Twelve impenetrable particles of unequal masses

Point particles of masses 2, 1, 6, 3, 3, 1, 3, 2, 6, 1, 6 and 3 keep that order in a hard box of length 1. H = −Σ(1/mᵢ)∂ᵢ², and ψ vanishes at every contact, so this is a billiard in a 12-simplex. Bound its ground energy E, in units of π².

Bounds are rounded outwards (lower ones down, upper ones up). Percentages come from the printed bounds.

Equal masses m are free fermions with E = 650/m, and adding mass lowers E, so 325/3 ≤ E ≤ 650.

Let s₀, …, s₁₂ be the gaps. Their product φ is positive, and its local energy Hφ/φ, whose minimum is a lower bound (Barta), is 1/(s₀s₁) + 2/(s₁s₂) + 1/(3s₂s₃) + 2/(3s₃s₄) + 2/(3s₄s₅) + 2/(s₅s₆) + 2/(3s₆s₇) + 1/(s₇s₈) + 1/(3s₈s₉) + 2/(s₉s₁₀) + 1/(3s₁₀s₁₁) + 2/(3s₁₁s₁₂). Apply AM–GM with the weights (6, 7, 2, 5, 3, 7, 3, 6, 2, 8, 2, 6)/57. The resulting monomial is least at s = (6, 13, 9, 7, 8, 10, 10, 9, 8, 10, 10, 8, 6)/114, so π²E ≥ 8×57³/(6¹²·7²¹·8³²·9²⁴·10⁴⁰·12¹⁸·13¹³·15⁵·18⁶)^(1/57), or E ≥ 182.2.

Dropping the kinetic energy of every (k + 1)-th particle turns it into a wall that may stand anywhere. A block between walls costs e/length², and by Hölder the blocks together cost at least (Σ∛e)³. Unequal blocks are triangles and tetrahedra, certified by finite elements. Their e and all cube roots are rounded down.

k | frozen particles | blocks' masses and e | cost
1 | 1, 3, 5, 7, 9, 11 | (1) 1; (3) 1/3; (1) 1; (2) 1/2; (1) 1; (3) 1/3 | (1 + 0.693 + 1 + 0.793 + 1 + 0.693)³ ≥ 138.9
1 | 2, 4, 6, 8, 10, 12 | (2) 1/2; (6) 1/6; (3) 1/3; (3) 1/3; (6) 1/6; (6) 1/6 | (0.793 + 0.550 + 0.693 + 0.693 + 0.550 + 0.550)³ ≥ 56.13
2 | 1, 4, 7, 10 | (1, 6) 2.475; (3, 1) 3.111; (2, 6) 1.555; (6, 3) 1.214 | (1.352 + 1.459 + 1.158 + 1.066)³ ≥ 127.6
2 | 2, 5, 8, 11 | (2) 1/2; (6, 3) 1.214; (1, 3) 3.111; (6, 1) 2.475; (3) 1/3 | (0.793 + 1.066 + 1.459 + 1.352 + 0.693)³ ≥ 154.2
2 | 3, 6, 9, 12 | (2, 1) 3.643; (3, 3) 5/3; (3, 2) 2.062; (1, 6) 2.475 | (1.538 + 1.185 + 1.272 + 1.352)³ ≥ 152.8
3 | 1, 5, 9 | (1, 6, 3) 6.416; (1, 3, 2) 8.346; (1, 6, 3) 6.416 | (1.858 + 2.028 + 1.858)³ ≥ 189.5
3 | 2, 6, 10 | (2) 1/2; (6, 3, 3) 3.752; (3, 2, 6) 4.358; (6, 3) 1.214 | (0.793 + 1.553 + 1.633 + 1.066)³ ≥ 128.4
3 | 3, 7, 11 | (2, 1) 3.643; (3, 3, 1) 7.330; (2, 6, 1) 7.398; (3) 1/3 | (1.538 + 1.942 + 1.948 + 0.693)³ ≥ 229.3
3 | 4, 8, 12 | (2, 1, 6) 6.729; (3, 1, 3) 7.028; (6, 1, 6) 4.941 | (1.887 + 1.915 + 1.703)³ ≥ 166.8

Each particle moves in k of its k + 1 rows, so E ≥ 138.9 + 56.13 ≥ 195.0, E ≥ (127.6 + 154.2 + 152.8)/2 ≥ 217.3 and E ≥ (189.5 + 128.4 + 229.3 + 166.8)/3 ≥ 238.0. From above, try Πsᵃ, with a power a for each gap.

gap | adjacent Σ1/m | a | Σ(1/m)/(2a − 1) | mean s
s₀ | 1/2 | 5/4 | 1/3 | 3.5/50 = 0.070
s₁ | 1/2 + 1 = 3/2 | 7/4 | 3/5 | 4.5/50 = 0.090
s₂ | 1 + 1/6 = 7/6 | 3/2 | 7/12 | 4/50 = 0.080
s₃ | 1/6 + 1/3 = 1/2 | 5/4 | 1/3 | 3.5/50 = 0.070
s₄ | 1/3 + 1/3 = 2/3 | 5/4 | 4/9 | 3.5/50 = 0.070
s₅ | 1/3 + 1 = 4/3 | 7/4 | 8/15 | 4.5/50 = 0.090
s₆ | 1 + 1/3 = 4/3 | 7/4 | 8/15 | 4.5/50 = 0.090
s₇ | 1/3 + 1/2 = 5/6 | 3/2 | 5/12 | 4/50 = 0.080
s₈ | 1/2 + 1/6 = 2/3 | 5/4 | 4/9 | 3.5/50 = 0.070
s₉ | 1/6 + 1 = 7/6 | 3/2 | 7/12 | 4/50 = 0.080
s₁₀ | 1 + 1/6 = 7/6 | 3/2 | 7/12 | 4/50 = 0.080
s₁₁ | 1/6 + 1/3 = 1/2 | 5/4 | 1/3 | 3.5/50 = 0.070
s₁₂ | 1/3 | 1 | 1/3 | 3/50 = 0.060

With Σ(2a + 1) = 50 and the fourth column's sum, Dirichlet's integral gives π²E ≤ 49×48×(109/18)/4. A polynomial factor improves on it:

degree | terms | E ≤ | excess over 238.0 | time
0 | 1 | 360.8 | 52% | 9 ms
1 | 13 | 356.9 | 50% | 10 ms
2 | 91 | 327.0 | 37% | 20 ms
3 | 455 | 319.2 | 34% | 0.5 s

So 238.0 ≤ E ≤ 319.2, where the lower bound is that of k = 3. The last trial state has the mean gaps (0.065, 0.093, 0.085, 0.066, 0.071, 0.090, 0.090, 0.077, 0.071, 0.085, 0.085, 0.065, 0.057).